Casimir inequalities for a spin-½ Heisenberg strip with two sites, one triangle and five squares per cell

Each cell n ∈ ℤ has spins aₙ and bₙ of length ½ (ħ = 1), and

H = Σₙ [aₙ·aₙ₊₁ + aₙ·bₙ₊₁ + bₙ·aₙ₊₂ + aₙ·aₙ₊₂ + bₙ·bₙ₊₁].

Bound the ground-state energy per cell, e, in exact rationals by adding angular momenta.

Bounds and percentage ranges are rounded outwards (lower ends down, upper ends up), but a fraction's decimal after ≈ is rounded to the nearest. The gap and percentages come from the printed bounds.

Averaged over n, let x = ⟨aₙ·aₙ₊₁⟩, y = ⟨aₙ·bₙ₊₁ + bₙ·aₙ₊₂⟩/2, z = ⟨aₙ·aₙ₊₂⟩ and u = ⟨bₙ·bₙ₊₁⟩, so that e = x + 2y + z + u. A block here is two groups of spins, with one coupling inside each and one between them. The pairs in a group of total length A add up to [A(A + 1) − Σs(s + 1)]/2, and groups of lengths A ≥ B have a scalar product in [−B(A + 1), AB]. A block's lowest level, averaged over its images under the lattice's symmetries, is a linear inequality on the means, and a linear program combines these.

Single bonds give x ≥ −3/4, y ≥ −3/4, z ≥ −3/4 and u ≥ −3/4, so e ≥ −3/4 − 3/2 − 3/4 − 3/4 = −15/4 = −3.75.

Blocks of three spins:
- (a₁ + a₂ + a₃)² ≥ 3/4 (spin ½ or more) puts its three pairs' sum at or above (3/4 − 3×3/4)/2, so 2x + z ≥ −3/4 (the last optimum had −9/4).
- b₂·(a₁ + a₄) ≥ −½×(1 + 1), so y ≥ −1/2 (was −3/4).
- a₃·(a₁ + a₅) ≥ −½×(1 + 1), so z ≥ −1/2 (was −3/4).
- b₂·(b₁ + b₃) ≥ −½×(1 + 1), so u ≥ −1/2 (was −3/4).
Then e = (1/2)(2x + z) + 2y + (1/2)z + u ≥ −3/8 − 1 − 1/4 − 1/2 = −17/8 = −2.125. An optimal point is x = −1/8, y = −1/2, z = −1/2, u = −1/2.

Blocks of four spins:
- a₃·(a₁ + b₁ + a₅) ≥ −½×(3/2 + 1), so y + 2z ≥ −5/4 (was −3/2).
- b₂·(a₁ + b₁ + b₃) ≥ −½×(3/2 + 1), so y + 2u ≥ −5/4 (was −3/2).
- b₂·(a₁ + b₁ + a₄) ≥ −½×(3/2 + 1), so 2y + u ≥ −5/4 (was −3/2).
Then e = (1/2)(2x + z) + (1/4)(y + 2z) + (1/12)(y + 2u) + (5/6)(2y + u) ≥ −3/8 − 5/16 − 5/48 − 25/24 = −11/6 ≈ −1.8333. An optimal point is x = −1/6, y = −5/12, z = −5/12, u = −5/12.

Blocks of five spins:
- a₃·(a₁ + b₁ + b₄ + a₅) ≥ −½×(2 + 1), so y + z ≥ −3/4 (was −5/6).
- b₂·(a₁ + b₁ + b₃ + a₄) ≥ −½×(2 + 1), so y + u ≥ −3/4 (was −5/6).
Then e = (1/2)(2x + z) + (1/2)(y + z) + (1/2)(y + u) + (1/2)(2y + u) ≥ −3/8 − 3/8 − 3/8 − 5/8 = −7/4 = −1.75. An optimal point is x = −1/4, y = −1/2, z = −1/4, u = −1/4. Such blocks of six gain nothing in x, y, z and u alone.

Bring in the uncoupled p = ⟨aₙ·bₙ + bₙ·aₙ₊₁⟩/2, which must cancel in the end:
- With a₂ + b₂ + a₃ of length ½ or 3/2, (a₁ + a₄)·(a₂ + b₂ + a₃) + a₂·b₂ + a₂·a₃ + b₂·a₃ is at least −1 − 3/4 = −7/4 or −5/2 + 3/4 = −7/4, so 3x + 2y + 2z + 2p ≥ −7/4.
- With b₁ + b₂ of length 0 or 1, −2 a₂·(b₁ + b₂) + b₁·b₂ is at least 0 − 3/4 = −3/4 or −1 + 1/4 = −3/4, so u − 4p ≥ −3/4.
Then e = (1/3)(3x + 2y + 2z + 2p) + (1/3)(y + z) + (2/3)(y + u) + (1/6)(2y + u) + (1/6)(u − 4p) ≥ −7/12 − 1/4 − 1/2 − 5/24 − 1/8 = −5/3 ≈ −1.6667. An optimal point is x = −1/6, y = −1/2, z = −1/4, u = −1/4, p = 1/8.

Bring in the uncoupled q = ⟨bₙ·bₙ₊₂⟩, r = ⟨aₙ·bₙ₊₂ + bₙ·aₙ₊₃⟩/2 and t = ⟨aₙ·aₙ₊₃⟩, which must cancel in the end:
- With a₁ + a₂ + b₂ + a₄ of length 0, 1 or 2, −2 b₁·(a₁ + a₂ + b₂ + a₄) + a₁·a₂ + a₁·b₂ + a₁·a₄ + a₂·b₂ + a₂·a₄ + b₂·a₄ is at least 0 − 3/2 = −3/2, −1 − 1/2 = −3/2 or −2 + 3/2 = −1/2, so x + 2y + z − 2u − 3p − 2r + t ≥ −3/2.
- With a₁ + a₂ of length 0 or 1, −2 b₁·(a₁ + a₂) + a₁·a₂ is at least 0 − 3/4 = −3/4 or −1 + 1/4 = −3/4, so x − 4p ≥ −3/4.
- With a₁ + b₁ + b₃ + a₄ of length 0, 1 or 2, 4 b₂·(a₁ + b₁ + b₃ + a₄) + a₁·b₁ + a₁·b₃ + a₁·a₄ + b₁·b₃ + b₁·a₄ + b₃·a₄ is at least 0 − 3/2 = −3/2, −4 − 1/2 = −9/2 or −6 + 3/2 = −9/2, so 8y + 8u + 2p + q + 2r + t ≥ −9/2.
- With a₂ + b₃ of length 0 or 1, −2 b₁·(a₂ + b₃) + a₂·b₃ is at least 0 − 3/4 = −3/4 or −1 + 1/4 = −3/4, so y − 2p − 2q ≥ −3/4.
- With a₁ + a₃ of length 0 or 1, −2 b₃·(a₁ + a₃) + a₁·a₃ is at least 0 − 3/4 = −3/4 or −1 + 1/4 = −3/4, so z − 2p − 2r ≥ −3/4.
- a₁·a₄ ≤ ½×½, so t ≤ 1/4.
Then e = (1/62)(x + 2y + z − 2u − 3p − 2r + t) + (253/868)(3x + 2y + 2z + 2p) + (95/868)(x − 4p) + (125/434)(y + z) + (4/31)(8y + 8u + 2p + q + 2r + t) + (2/31)(y − 2p − 2q) + (7/62)(z − 2p − 2r) − (9/62)t ≥ −3/124 − 253/496 − 285/3472 − 375/1736 − 18/31 − 3/62 − 21/248 − 9/248 = −2747/1736 ≈ −1.5824. An optimal point is x = −5/28, y = −431/868, z = −55/217, u = −39/248, p = 1/7, q = −1/62, r = 183/1736, t = 1/4.

All two-group blocks of up to six among nine consecutive spins (ordered a₁, b₁, a₂, …), with 12 unknowns, give e ≥ −1.4702 from 11 inequalities, a separate certificate that is not printed. The uncoupled p, q, r and t were picked with hindsight, by trying subsets of the means in this program's certificate.

From above, take products of blocks in which two groups at full length are coupled to their least total spin. The projection theorem gives the moments, and a bond between blocks has their product. Periods of 1, 2, 3 and 4 cells were searched.
- Single spins, repeated every three cells: point a₁, b₁, a₂ up and b₂, a₃, b₃ down. Then x = (1/4 − 2×1/4)/3 = −1/12, y = −1/4, z = (−2×1/4 + 1/4)/3 = −1/12 and u = (−2×1/4 + 1/4)/3 = −1/12, so e ≤ −3/4 = −0.75.
- Pairs, repeated every three cells: couple b₁ with a₃ to a singlet, so that ⟨b₁·a₃⟩ = −3/4; point a₁, b₃ up and a₂, b₂ down. Then x = (−1/4 + 2×0)/3 = −1/12, y = (−4×1/4 + 0 − 3/4)/6 = −7/24, z = (2×0 − 1/4)/3 = −1/12 and u = (2×0 − 1/4)/3 = −1/12, so e ≤ −5/6 ≈ −0.8333.
- Up to four spins, repeated every two cells: couple a₁ + b₃ (spin 1) with a₂ + b₂ (spin 1) to a singlet, so that, for example, ⟨a₁·a₂⟩ = −1/2. Then x = (−1/2 + 0)/2 = −1/4, y = (−2×1/2 + 2×0)/4 = −1/4, z = 0 and u = (0 − 1/2)/2 = −1/4, so e ≤ −1.

Numerically, weighted clusters of 13 spins certify e ≥ −1.364 (1 s for the best cluster tried), and a matrix-product state of bond dimension 32 certifies e ≤ −1.259 (0.9 s). The gap between the rational bounds −1.4702 (from all two-group blocks) and −1 is 0.470, about 37% of |e| ≈ 1.259. By the numerical bounds, the rational lower bound's own error is 22 to 45% of that gap.

The matrix-product state has x = −0.167, y = −0.367, z = −0.151, u = −0.208, p = 0.117, q = −0.079, r = 0.107 and t = 0.184 (uncertified). Its excess over −2747/1736, which includes its own error, is the sum of each inequality's slack times its multiplier:

inequality | slack | multiplier | product
x + 2y + z − 2u − 3p − 2r + t ≥ −3/2 | 0.483 | 1/62 | 0.008
3x + 2y + 2z + 2p ≥ −7/4 | 0.447 | 253/868 | 0.130
x − 4p ≥ −3/4 | 0.115 | 95/868 | 0.013
y + z ≥ −3/4 | 0.232 | 125/434 | 0.067
8y + 8u + 2p + q + 2r + t ≥ −9/2 | 0.453 | 4/31 | 0.058
y − 2p − 2q ≥ −3/4 | 0.307 | 2/31 | 0.020
z − 2p − 2r ≥ −3/4 | 0.151 | 7/62 | 0.017
t ≤ 1/4 | 0.066 | 9/62 | 0.010

These products, from the rounded means, add up to 0.323.

With coupling J on the u bonds, e = x + 2y + z + Ju. Leaving out the uncoupled pairs, the inequalities above give:

J | optimal x, y, z, u | e ≥
0 to 3/2 | −1/4, −1/2, −1/4, −1/4 | −3/2 − (1/4)J
3/2 to 4 | −1/8, −1/4, −1/2, −1/2 | −9/8 − (1/2)J